The Ising ferromagnet in a field on the edge-decorated triangular lattice, from its Lee–Yang zeros

The infinite edge-decorated triangular lattice has sites A, B, C and D in each cell (r₁,r₂). The bonds are A–B, A–B(−1,0), B–C, B–C(1,−1), B–D, B–D(0,−1) and their translates, where a bare letter means cell 0. Relative to all spins up, each bond of unlike spins has weight u = e^(−2βJ) = 3/5, and each down spin z = e^(−2βh) = 1/3. Bound p = lim (ln Z)/N per site.

Bounds are rounded outwards (lower ones down, upper ones up), and the table's gaps come from the printed numbers.

By Lee and Yang all zeros lie at z = e^(iθ), so p is the mean of g(x) = ½ ln(4/9 + (1/3)x) over x = 2 − 2cos θ in [0, 4], and g's derivatives alternate in sign. The cluster expansion p = Σ bₖzᵏ gives cₖ = ⟨cos kθ⟩ = −k bₖ, and then ⟨x⟩ = 2 − 2c₁, ⟨x²⟩ = 6 − 8c₁ + 2c₂, and so on.

A cell has three sites of coordination 2 and one site of coordination 6, six bonds, no triangles and no four-rings. Expanding the density of down spins on Weitz's tree of self-avoiding walks gives, per cell of four sites:
4b₁ = 3u² + u⁶, so c₁ ≈ −0.2817
4b₂ = −(3/2)u⁴ + 6u⁶ − 6u⁸ − (1/2)u¹², so c₂ ≈ 0.008165
4b₃ = 16u⁶ − 36u⁸ + 24u¹⁰ − 12u¹² + 9u¹⁴ + (1/3)u¹⁸, so c₃ ≈ −0.2009
4b₄ = 20u⁶ − (363/4)u⁸ + 156u¹⁰ − 185u¹² + 174u¹⁴ − 81u¹⁶ + 18u¹⁸ − 12u²⁰ − (1/4)u²⁴, so c₄ ≈ −0.06433
4b₅ = 15u⁶ − 120u⁸ + (2253/5)u¹⁰ − 1076u¹² + 1626u¹⁴ − 1452u¹⁶ + 857u¹⁸ − 480u²⁰ + 189u²² − 24u²⁴ + 15u²⁶ + (1/5)u³⁰, so c₅ ≈ −0.003940
4b₆ = 6u⁶ − 90u⁸ + 780u¹⁰ − 3426u¹² + 8214u¹⁴ − 12018u¹⁶ + 12448u¹⁸ − 10386u²⁰ + 6528u²² − 2724u²⁴ + 1020u²⁶ − (729/2)u²⁸ + 30u³⁰ − 18u³² − (1/6)u³⁶, so c₆ ≈ −0.04865
The next cₖ are about 0.00103, 0.0437, −0.00529, 0.0375, 0.0452.

For k = 0, 1, …, the moments mₖ = ⟨xᵏ⟩ begin 1, 40052/15625, then about 8.26964, 28.9498, 105.090, 389.064. The means of (4 − x)xᵏ begin 22448/15625, then about 1.98367, 4.12879, 10.7091, 31.2956. These means, and the rules and series below, use the unrounded cₖ.

A Gauss, Radau or Lobatto rule replaces the spectrum by a few weighted nodes with the same moments up to order K, fixing none, one or both ends of x's range as nodes. The others are the roots of a polynomial that is orthogonal under the weight which vanishes at those ends. The rule integrates a Hermite interpolant of g, whose remainder has one sign, so rules with a node at 0 give lower bounds and the others upper bounds.
K = 1: Lobatto gives 0.3592 g(0) + 0.6408 g(4) ≈ −0.146 + 0.184, so p ≥ 0.038.
   Gauss gives g(2.563), so p ≤ 0.131.
K = 2: Radau gives 0.205449 g(0) + 0.794551 g(3.22613) ≈ −0.083302 + 0.166297, so p ≥ 0.082.
   Radau gives 0.5485 g(1.381) + 0.4515 g(4) ≈ −0.027 + 0.130, so p ≤ 0.103.
K = 3: Lobatto gives 0.1209 g(0) + 0.49674 g(2.0814) + 0.38235 g(4) ≈ −0.04902 + 0.03216 + 0.11000, so p ≥ 0.0931.
   Gauss, from the roots of x² − 4.5627x + 3.4260, gives 0.3943 g(0.9477) + 0.6057 g(3.615) ≈ −0.0540 + 0.1516, so p ≤ 0.0976.
K = 4: Radau, from the roots of x² − 5.14977x + 5.32004, gives 0.07314 g(0) + 0.38620 g(1.4303) + 0.5407 g(3.719) ≈ −0.0297 − 0.0158 + 0.1409, so p ≥ 0.0954.
   Radau, from the roots of x² − 3.60350x + 2.10163, gives 0.306292 g(0.73186) + 0.386105 g(2.8716) + 0.307603 g(4) ≈ −0.0572 + 0.0652 + 0.0885, so p ≤ 0.0965.

Gaps are relative to the last row's midpoint, p ≈ 0.0961, and K = 9 is skipped.
K | p ≥ | p ≤ | gap/p
5 | 0.09593 | 0.09622 | 0.30%
6 | 0.096076 | 0.096150 | 0.077%
7 | 0.096114 | 0.096134 | 0.021%
8 | 0.0961233 | 0.0961288 | 0.0057%
10 | 0.09612680 | 0.09612721 | 0.00043%
11 | 0.09612700 | 0.09612712 | 0.00012%
These rules and 11 exact moments took 0.4 s. The cluster expansion begins with about 0.093888 − 0.00045359 + 0.0024807 + 0.00019854 ≈ 0.09611. Over a range of z, K = 8 gives:
z | p ≥ | p ≤
1/10 | 0.028194 | 0.028195
1/4 | 0.071272 | 0.071274
1/3 | 0.096123 | 0.096129
1/2 | 0.14919 | 0.14936
3/4 | 0.2399 | 0.2435
9/10 | 0.296 | 0.311

The magnetization is M = ⟨(8/9)/(4/9 + (1/3)x)⟩. That function's derivatives have the opposite signs, so the K = 11 rules swap sides and give 0.7974145 ≤ M ≤ 0.7974172. Using only |cₖ| ≤ 1 beyond order 11 would leave a gap of 4.5×10⁻⁷ in p, 3.8 times the one in the row K = 11.